Temple's bound by hand for the lowest S level of charges −2, −1, +6 with masses 1, 1, ∞

Particles 1, 2 and 3 have charges −2, −1, +6 and masses 1, 1, ∞, and move in continuous space. With ħ = 1,
H = p₁²/2 + p₂²/2 − 12/r₁ − 6/r₂ + 2/r₁₂,
where r₁ and r₂ are measured from particle 3.
The S sector has L = 0 and even parity. Its continuum starts at E∞ = −72, the 1s energy of the pair (1, 3). Enclose its lowest level E₁ with a single exponential, relative to the binding energy B = E∞ − E₁.

Bounds are rounded outwards (lower ones down, upper ones up). Gaps and the final percentages come from the printed numbers.

The next level. Removing the positive term 2/r₁₂ lowers the first levels to −90 (1s1s), −76.5 (1s2s) and −74 (1s3s). On 1s1s and 1s2s, r₁₂ has the matrix D ≈ [0.28549, −0.086496; −0.086496, 1.0097], and by Cauchy–Schwarz 1/r₁₂ is at least the operator that is D⁻¹ on them and 0 elsewhere (Bazley's projection). Adding 2D⁻¹ to their energies gives [−82.808, 0.616; 0.616, −74.466], with eigenvalues −82.853 and −74.421. 1s3s and the higher states stay put, so, rounding down, E₂ ≥ −74.43. With no level in between, (H − E₁)(H + 74.43) ≥ 0, which is Temple's E₁ ≥ ⟨H⟩ − σ²/(−74.43 − ⟨H⟩) for a state with ⟨H⟩ < −74.43 and variance σ².

An uncorrelated function. Take φ = exp(−12r₁ − 4.8r₂), with θᵢ the angle at particle i:
Hφ/φ = −83.52 − 1.2/r₂ + 2/r₁₂.
Here ⟨1/r₂⟩ = 4.8 and ⟨1/r₁₂⟩ = 1416/343, so ⟨H⟩ ≈ −83.520 − 5.760 + 8.257 = −81.023, which rounds up to −81.02. Also ⟨1/r₁₂²⟩ = 3712/49 − (51200/1029) ln(5/2) ≈ 30.16, ⟨1/r₂²⟩ = 46.08 and ⟨1/(r₂r₁₂)⟩ = 6912/245. The covariances of 1/r₂ and 1/r₁₂ are
[23.04, 8.397; 8.397, 13.12].
Weighted by the coefficients in Hφ/φ, the diagonal gives 33.2 + 52.5 and the cross terms −40.3, so σ² ≈ 45.4. Subtracting 45.4/6.59 gives −87.91 ≤ E₁ ≤ −81.02.

A correlated function. Take φ = exp(−12r₁ − 5.6r₂ + 0.55r₁₂):
Hφ/φ = −87.9825 − 0.4/r₂ + 0.9/r₁₂ + 6.6 cos θ₁ + 3.08 cos θ₂.
Here ⟨1/r₂⟩ ≈ 5.1328, ⟨1/r₁₂⟩ ≈ 4.2067, ⟨cos θ₁⟩ ≈ 0.39639 and ⟨cos θ₂⟩ ≈ 0.84941, so ⟨H⟩ ≈ −87.9825 − 2.0531 + 3.7860 + 2.6162 + 2.6162 = −81.0172, which rounds up to −81.01. The covariances of 1/r₂, 1/r₁₂, cos θ₁ and cos θ₂ are
[27.1, 8.76, 0.730, −0.662; 8.76, 13.1, −0.192, −0.411; 0.730, −0.192, 0.282, −0.0342; −0.662, −0.411, −0.0342, 0.0739].
Weighted by the coefficients in Hφ/φ, the diagonal gives 4.34 + 10.61 + 12.28 + 0.70 and the cross terms −14.48, so σ² ≈ 13.5. Subtracting 13.5/6.58 gives −83.07 ≤ E₁ ≤ −81.01.

For scale, a separate calculation with 91 Hylleraas terms gives −81.17828 ≤ E₁ ≤ −81.17756, whose upper end gives B ≈ 9.18. These are several choices of exp(−αr₁ − βr₂ + γr₁₂), some tuned on a coarse grid:
choice | α, β, γ | E₁ ≤ | σ² | E₁ ≥ | gap/B
hydrogenic | 12, 6, 0 | −80.22 | 71.2 | −92.6 | 1.3
tuned for ⟨H⟩ at γ = 0 | 11.8, 4.6, 0 | −81.04 | 49.37 | −88.51 | 0.81
tuned for Temple at γ = 0 | 12, 4.8, 0 | −81.02 | 45.4 | −87.91 | 0.75
tuned for ⟨H⟩ | 12, 5, 0.4 | −81.12 | 18.7 | −83.92 | 0.31
tuned for Temple | 12, 5.6, 0.55 | −81.01 | 13.5 | −83.07 | 0.22
exact cusps | 12, 6, 1 | −80.79 | 37.22 | −86.65 | 0.64

One more term, ψ = (1 + t f) exp(−12r₁ − 5.6r₂ + 0.55r₁₂), with t chosen for the lower bound:
f | t | E₁ ≤ | σ² | E₁ ≥ | gap/B
r₁₂² | −0.28 | −80.94 | 10.9 | −82.62 | 0.18
r₁r₂ cos θ₃ | 0.83 | −81.05 | 8.68 | −82.37 | 0.14
r₂² | 0.93 | −81.11 | 11.9 | −82.90 | 0.19
The table leaves out f = r₁₂, (r₁ − r₂)², r₁r₂, r₁, r₂ and (r₁₂ − r₂), each of which removes under 3% of the lower bound's error. For f = r₁r₂ cos θ₃, in Lehmann's form, E₁ ≥ −74.43 + ‖(H + 74.43)ψ‖²/⟨ψ|H + 74.43|ψ⟩ ≈ −74.43 − (56.86 − 10.56t + 6.239t²)/(6.587 + 0.07222t − 0.06302t²), which at t = 0.83 is at least −82.37.

Measured from −81.17756, that function's upper bound is 1.4% of B higher and its lower bound 13% lower, against 96% without repulsion. Bazley's small matrix itself gives E₁ ≥ −82.86, which is 18% lower.